Frustrated O(2) quantum rotors on the pyrochlore lattice

Each site of the infinite pyrochlore lattice (corner-sharing tetrahedra) has a unit vector n with 2 components, whose squared angular momentum L² has levels l². A site has 6 neighbours.
H = ½ Σ L_i² + 2 Σ_⟨ij⟩ n_i·n_j.
Bound the ground-state energy per site, e.

Bounds are rounded outwards (lower ones down, upper ones up). Gaps come from the printed bounds.

Write the coupling as −6n·γn, where the matrix γ has −1/6 on bonds. Since (Σ n)² ≥ 0 on each tetrahedron, −1 ≤ γ ≤ 1/3, and dropping L² gives e ≥ −2. Next give each bond the share |γ_ij| of its ends' kinetic energy. Its ground state is rotation invariant, and there it is |γ_ij| times the pendulum L² − 12 cos θ, with cos θ = −n_i·n_j, which is tridiagonal on the zonal harmonics C_l, since cos θ C_l = ½(C_(l+1) + C_|l−1|). Its off-diagonal entries are negative, so putting any positive numbers in place of the C_l bounds it by the least ratio of a row's value to its C_l. Successive ratios C_l/C_(l−1) = 0.802, 0.523, 0.358, 0.306, 1, 1, … give at least −9.624. The shares add up to ½ per site, so e ≥ −4.812.

Completing a square gives L_i² ≥ div F_i − F_i² for any tangent field F_i. For a matrix B = b(γ), let F_i be the part of (Bn)_i tangent to the sphere, and s = n_i·(Bn)_i. Then L_i² ≥ B_ii − s + s² − (Bn)_i², and s² − s ≥ −1/4. What is left of H is a quadratic form in unit vectors, which its extreme eigenvalue bounds, so
e ≥ ½ tr b − 1/8 − ½ max(b² + 12γ),
with the trace taken per site and the maximum over −1 ≤ γ ≤ 1/3. Closed walks give tr γ² = 6/6² = 1/6, tr γ³ = −12/6³ = −1/18, tr γ⁴ = 78/6⁴, tr γ⁵ = −300/6⁵ and tr γ⁶ = 1512/6⁶, while tr γ = 0.
b = 1.28 − 2.73γ has tr b = 1.28 and b² + 12γ = 1.6384 + 5.0112γ + 7.4529γ² ≤ 4.137, so e ≥ −1.554.
b = 1.77 − 3.74γ − 1.85γ² has tr b ≈ 1.46167 and b² + 12γ = 3.1329 − 1.2396γ + 7.4386γ² + 13.838γ³ + 3.4225γ⁴ ≤ 4.101, so e ≥ −1.445.
b = 1.91 − 3.65γ − 3.05γ² − 1.5γ³ has tr b = 1.485 and b² + 12γ = 3.6481 − 1.943γ + 1.6715γ² + 16.535γ³ + 20.2525γ⁴ + 9.15γ⁵ + 2.25γ⁶ ≤ 4.09, so e ≥ −1.428.
The spherical model's b = √(4.0775 − 12γ) has tr b ≥ 1.5059 by Gauss quadrature, so e ≥ −1.411.

From above, independent rotors with |ψ|² = exp(κ cos θ), about axes that sum to zero on each tetrahedron, have ⟨cos θ⟩ = m(κ) = I₁(κ)/I₀(κ) and energy (1/8)κm − 2m². At κ = 4.1, m = 0.8673 and e ≤ −1.059. If |ψ|² is the distribution of the directions of correlated Gaussian vectors, the bound is only −0.885.

The table collects the lower bounds, by the degree of b. Gaps to −1.059 are relative to the best trial state's zero-point energy, −1.059 + 2 = 0.941.
method | e ≥ | gap | seconds
single bonds | −4.812 | 399% | –
degree 1 | −1.554 | 53% | 0.005
degree 2 | −1.445 | 41% | 0.007
degree 3 | −1.428 | 39% | 0.02
degree 5 | −1.414 | 38% | 0.03
degree 8 | −1.411 | 37% | 0.1
square root | −1.411 | 37% | 0.09
So −1.411 ≤ e ≤ −1.059. Second-order perturbation theory gives −(3 × 4)/2 ≈ −6.000, below the proved floor.

With N components, the coupling scaled as N(N − 1), and the better lower bound's gap relative to the size of the upper bound:
N | factor | e ≥ (bonds) | e ≥ (square root) | e ≤ | state | gap
3 | 3 | −14.03 | −4.01 | −2.92 | product | 37%
5 | 10 | −45.81 | −12.83 | −10.45 | Gaussian | 23%
9 | 36 | −162.72 | −45.06 | −39.55 | Gaussian | 14%
16 | 120 | −539.10 | −148.26 | −135.58 | Gaussian | 9.4%
32 | 496 | −2217.60 | −607.80 | −569.53 | Gaussian | 6.7%